Lowest level of a polyomino of 17 squares with free and attractive walls

· · · · · A
B C D E F G
H I J K L M
N O P Q · ·

In the union of these 17 unit squares, a particle has the energy ∫|∇ψ|² + ∮αψ², so that ∂ψ/∂n + αψ = 0 on the boundary. Here α = −0.5 along the left of A; and α = 0 (free, or Neumann) on every other wall. Bound the lowest eigenvalue λ, in the continuum. Also bound s = ∫ψ² over the wall with α = −0.5, for the normalized ground state.

Bounds are rounded outwards (lower ones down, upper ones up). Gaps and the bounds on s come from the printed numbers.

A constant ψ gives λ ≤ (−0.5×1)/17 = −1/34. Along a straight run of squares, the energy per unit probability is at least the lowest level of an interval with the same length and end coefficients.

direction | runs | length | α at the ends | level ≥
along x | A | 1 | −0.5, 0 | −0.596
along x | BCDEFG, HIJKLM | 6 | 0, 0 | 0
along x | NOPQ | 4 | 0, 0 | 0
along y | AGM, BHN, CIO, DJP, EKQ | 3 | 0, 0 | 0
along y | FL | 2 | 0, 0 | 0

No square's two runs are cheaper than A's, so slicing gives λ ≥ −0.596.

From above, try a piecewise bilinear ψ with these corner values:

 ·  ·  ·  ·  · 20 15
 5  5  5  6  8 13 14
 5  5  5  6  8 10 11
 5  5  5  6  7  9  9
 5  5  5  6  6  ·  ·

Summed over A to Q, ∫|∇ψ|² = (156 + 0 + 0 + 6 + 24 + 96 + 60 + 0 + 0 + 6 + 16 + 30 + 16 + 0 + 0 + 6 + 4)/6 = 70 and ∫ψ² = (8718 + 900 + 900 + 1092 + 1776 + 3468 + 5214 + 900 + 900 + 1092 + 1648 + 2616 + 3430 + 900 + 900 + 1092 + 1408)/36 = 2053/2. The integral of ψ² is 829/3 where α = −0.5. So λ ≤ −409/6159 ≤ −0.06640.

Hersch's method gives each shared edge its own number p, and adds p∫ψ² over that edge to the energy on one side and −p∫ψ² on the other, which changes nothing in total. Each square then separates into intervals with these Robin coefficients at their ends (α at walls), and λ is at least the lowest square's level. The table gives each interval's two coefficients and its ground state, with rounded constants and coordinates measured within the square, and adds up the exact levels, each rounded down.

square | x ends: ground state | y ends: ground state | level ≥
A | (−0.5, 0): cosh(0.772(1−x)) | (0.58, 0): cos(0.695(1−y)) | −0.596 + 0.483 = −0.113
B | (0, −0.11): cosh(0.338x) | (0.01, 0): cos(0.0998(1−y)) | −0.115 + 0.009 = −0.106
C | (0.11, −0.21): cosh(0.357x + 0.32) | (0.02, 0): cos(0.141(1−y)) | −0.128 + 0.019 = −0.109
D | (0.21, −0.31): cosh(0.413x + 0.56) | (0.06, 0): cos(0.243(1−y)) | −0.171 + 0.058 = −0.113
E | (0.31, −0.37): cosh(0.422x + 0.94) | (0.07, 0): cos(0.262(1−y)) | −0.179 + 0.068 = −0.111
F | (0.37, −0.48): cosh(0.546x + 0.82) | (0.2, 0): cos(0.433(1−y)) | −0.299 + 0.187 = −0.112
G | (0.48, 0): cos(0.642(1−x)) | (0.27, −0.58): cosh(0.720y + 0.39) | 0.412 − 0.519 = −0.107
H | (0, −0.1): cosh(0.322x) | (0.01, −0.01): exp(0.01y) | −0.104 − 0.001 = −0.105
I | (0.1, −0.19): cosh(0.335x + 0.31) | (0.02, −0.02): exp(0.02y) | −0.113 − 0.001 = −0.114
J | (0.19, −0.25): cosh(0.331x + 0.65) | (0.06, −0.06): exp(0.06y) | −0.110 − 0.004 = −0.114
K | (0.25, −0.4): cosh(0.513x + 0.53) | (0.25, −0.07): cos(0.391y − 0.57) | −0.263 + 0.153 = −0.110
L | (0.4, −0.2): cos(0.335x − 0.87) | (0, −0.2): cosh(0.463y) | 0.112 − 0.215 = −0.103
M | (0.2, 0): cos(0.433(1−x)) | (0, −0.27): cosh(0.544y) | 0.187 − 0.297 = −0.110
N | (0, −0.09): cosh(0.305x) | (0, −0.01): cosh(0.100y) | −0.093 − 0.011 = −0.104
O | (0.09, −0.16): cosh(0.294x + 0.32) | (0, −0.02): cosh(0.142y) | −0.087 − 0.021 = −0.108
P | (0.16, −0.18): cosh(0.222x + 0.91) | (0, −0.06): cosh(0.247y) | −0.050 − 0.062 = −0.112
Q | (0.18, 0): cos(0.412(1−x)) | (0, −0.25): cosh(0.522y) | 0.169 − 0.273 = −0.104

Hence λ ≥ −0.114, set by I and J. Subdividing tightens this. Each row below uses the optimal p on its grid for the lower bound, and Rayleigh–Ritz with piecewise biquadratic functions for the upper one. Graded parts grow as 1:3:5:… from both ends.

parts per side | numbers p | functions | lower | upper | gap/(−upper) | time
1 | 24 | 89 | −0.110 | −0.089 | 24% | 10 ms
2 equal | 116 | 313 | −0.1004 | −0.0918 | 9.4% | 20 ms
4 graded | 504 | 1169 | −0.0955 | −0.0931 | 2.6% | 50 ms
8 graded | 2096 | 4513 | −0.09396 | −0.09334 | 0.66% | 0.2 s
16 graded | 8544 | 17729 | −0.09354 | −0.09338 | 0.17% | 1.0 s

If α = −0.5 is changed to β, the old ground state shows that the new level is at most −0.09338 + (β + 0.5)s.

β | lower | upper | hence
−0.75 | −0.26257 | −0.26168 | s ≤ 0.677
−0.55 | −0.11827 | −0.11788 | s ≤ 0.498
−0.45 | −0.07327 | −0.07306 | s ≥ 0.402
−0.25 | −0.024081 | −0.024049 | s ≥ 0.277

The best biquadratic trial state has s = 0.447.